Exact dimer ground states of a spin-(½, ½, 1, 1) chain with two dimers per cell

Each cell n ∈ ℤ has spins aₙ, bₙ, cₙ and dₙ of lengths ½, ½, 1 and 1 (ħ = 1), in that order. With Tₙ = aₙ + bₙ and Uₙ = cₙ + dₙ,

H = D + λV, D = Σₙ [0.5 Tₙ² + 0.5 Uₙ²], V = Σₙ [cₙ·Tₙ₊₁ + cₙ·Tₙ + aₙ₊₁·Tₙ + aₙ₊₁·Uₙ].

Singlets on these dimers have energy 0. Bracket the range −λ₋ ≤ λ ≤ λ₊ in which no state is lower.

Bounds are rounded outwards (lower ones down, upper ones up), but values after ≈ are rounded to the nearest. Percentages come from the printed bounds.

If C is a spin, or a sum of spins, outside a dimer of total spin T, and has length at most ℓ, then −r T²/2 ≤ C·T ≤ ℓ T²/2, with r = 1 for ℓ = ½ and ℓ + 1 otherwise, the triplet being the worst case. H ≥ 0 as long as each dimer's term in D pays for its terms in λV.

For λ > 0, the terms of V, grouped by dimer, obey (cₙ₋₁ + cₙ + aₙ₊₁)·Tₙ ≥ −(7/2) Tₙ²/2 and aₙ₊₁·Uₙ ≥ −Uₙ²/2, so λ₊ ≥ 2/7.

Any state with ⟨λV⟩ < 0 wins once |λ| > ⟨D⟩/|⟨V⟩|. Trial states that gained little or nothing are left out. As a product state that repeats every two cells, couple a₁ with b₁ to a singlet, so that ⟨a₁·b₁⟩ = −3/4; couple d₁ + a₂ (spin 3/2) with c₁ to total spin ½, pointing up, so that ⟨c₁·d₁⟩ = −5/3, ⟨c₁·a₂⟩ = −5/6, ⟨dᶻ₁⟩ = 5/9, ⟨aᶻ₂⟩ = 5/18 and ⟨cᶻ₁⟩ = −1/3; couple b₂ + d₂ (spin 3/2) with c₂ to total spin ½, pointing up, so that ⟨b₂·c₂⟩ = −5/6, ⟨c₂·d₂⟩ = −5/3, ⟨bᶻ₂⟩ = 5/18, ⟨dᶻ₂⟩ = 5/9 and ⟨cᶻ₂⟩ = −1/3. Per cell this has ⟨D⟩ = 121/162 and ⟨V⟩ = −59/54, so λ₊ ≤ 121/177 ≈ 0.6836. The best state of a finite run, with singlets elsewhere, gives λ₊ ≤ 0.6034 on c₁…d₂ (total spin 1) and 0.5571 on c₁…b₃ (1). Matrix-product states of bond dimension χ give λ₊ ≤ 0.6474/1.1923 ≤ 0.543 (χ = 8) and 0.6411/1.1893 ≤ 0.5391 (χ = 16). Sharing each term among its copies in a cluster, equally or optimally, gives these lower bounds on λ₊:

best cluster tried of each length | equal shares | optimized | short of 0.5391 by | time
a₁…b₂ | 0.468 | 0.493 | 8.6% | 0.02 s
d₁…b₃ | 0.468 | 0.493 | 8.6% | 0.04 s
a₁…d₂ | 0.357 | 0.493 | 8.6% | 0.1 s
a₁…a₃ | 0.327 | 0.499 | 7.4% | 0.5 s
a₁…b₃ | 0.431 | 0.517 | 4.1% | 3 s

So 0.517 ≤ λ₊ ≤ 0.5391. The lower bound comes from the row a₁…b₃, and the upper from the state with χ = 16, by separate certificates that are not printed.

For λ < 0, the terms of −V, grouped by dimer, obey −(cₙ₋₁ + cₙ + aₙ₊₁)·Tₙ ≥ −(5/2) Tₙ²/2 and −aₙ₊₁·Uₙ ≥ −(1/2) Uₙ²/2, so λ₋ ≥ 2/5. H is also the sum of the translates of

0.25 T₁² + 0.25 T₂² + 0.5 U₁² + λ[c₁·T₂ + c₁·T₁ + a₂·T₁ + a₂·U₁],

which on a₁…b₂ first turns negative at |λ| = 0.6234 for total spin 1, 0.5812 for 2, 0.8055 for 3 and 1.1429 for 4 (and no sooner for any other), so λ₋ ≥ 0.581.

As a product state that repeats every cell, couple b₁ + c₁ (spin 3/2) with d₁ to total spin ½, pointing up, so that ⟨b₁·d₁⟩ = −5/6, ⟨c₁·d₁⟩ = −5/3, ⟨bᶻ₁⟩ = 5/18, ⟨cᶻ₁⟩ = 5/9 and ⟨dᶻ₁⟩ = −1/3; point a₁ up. Per cell this has ⟨D⟩ = 11/9 and ⟨V⟩ = 277/162, so λ₋ ≤ 198/277 ≈ 0.7148. Matrix-product states give λ₋ ≤ 1.3732/2.2760 ≤ 0.6034 (χ = 4) and 1.2895/2.1672 ≤ 0.5951 (χ = 8). The shares printed above for a₁…b₂ are rounded, so its optimized bound below is higher. Clusters give these lower bounds on λ₋:

best cluster tried of each length | equal shares | optimized | short of 0.5951 by | time
a₁…b₂ | 0.581 | 0.583 | 2.0% | 0.03 s
d₁…b₃ | 0.581 | 0.583 | 2.0% | 0.05 s
c₁…b₃ | 0.473 | 0.584 | 1.9% | 0.2 s
a₁…a₃ | 0.478 | 0.5871 | 1.3% | 0.5 s
a₁…b₃ | 0.563 | 0.5897 | 0.91% | 4 s

So 0.5897 ≤ λ₋ ≤ 0.5951. The lower bound comes from the row a₁…b₃, and the upper from the state with χ = 8, by separate certificates that are not printed.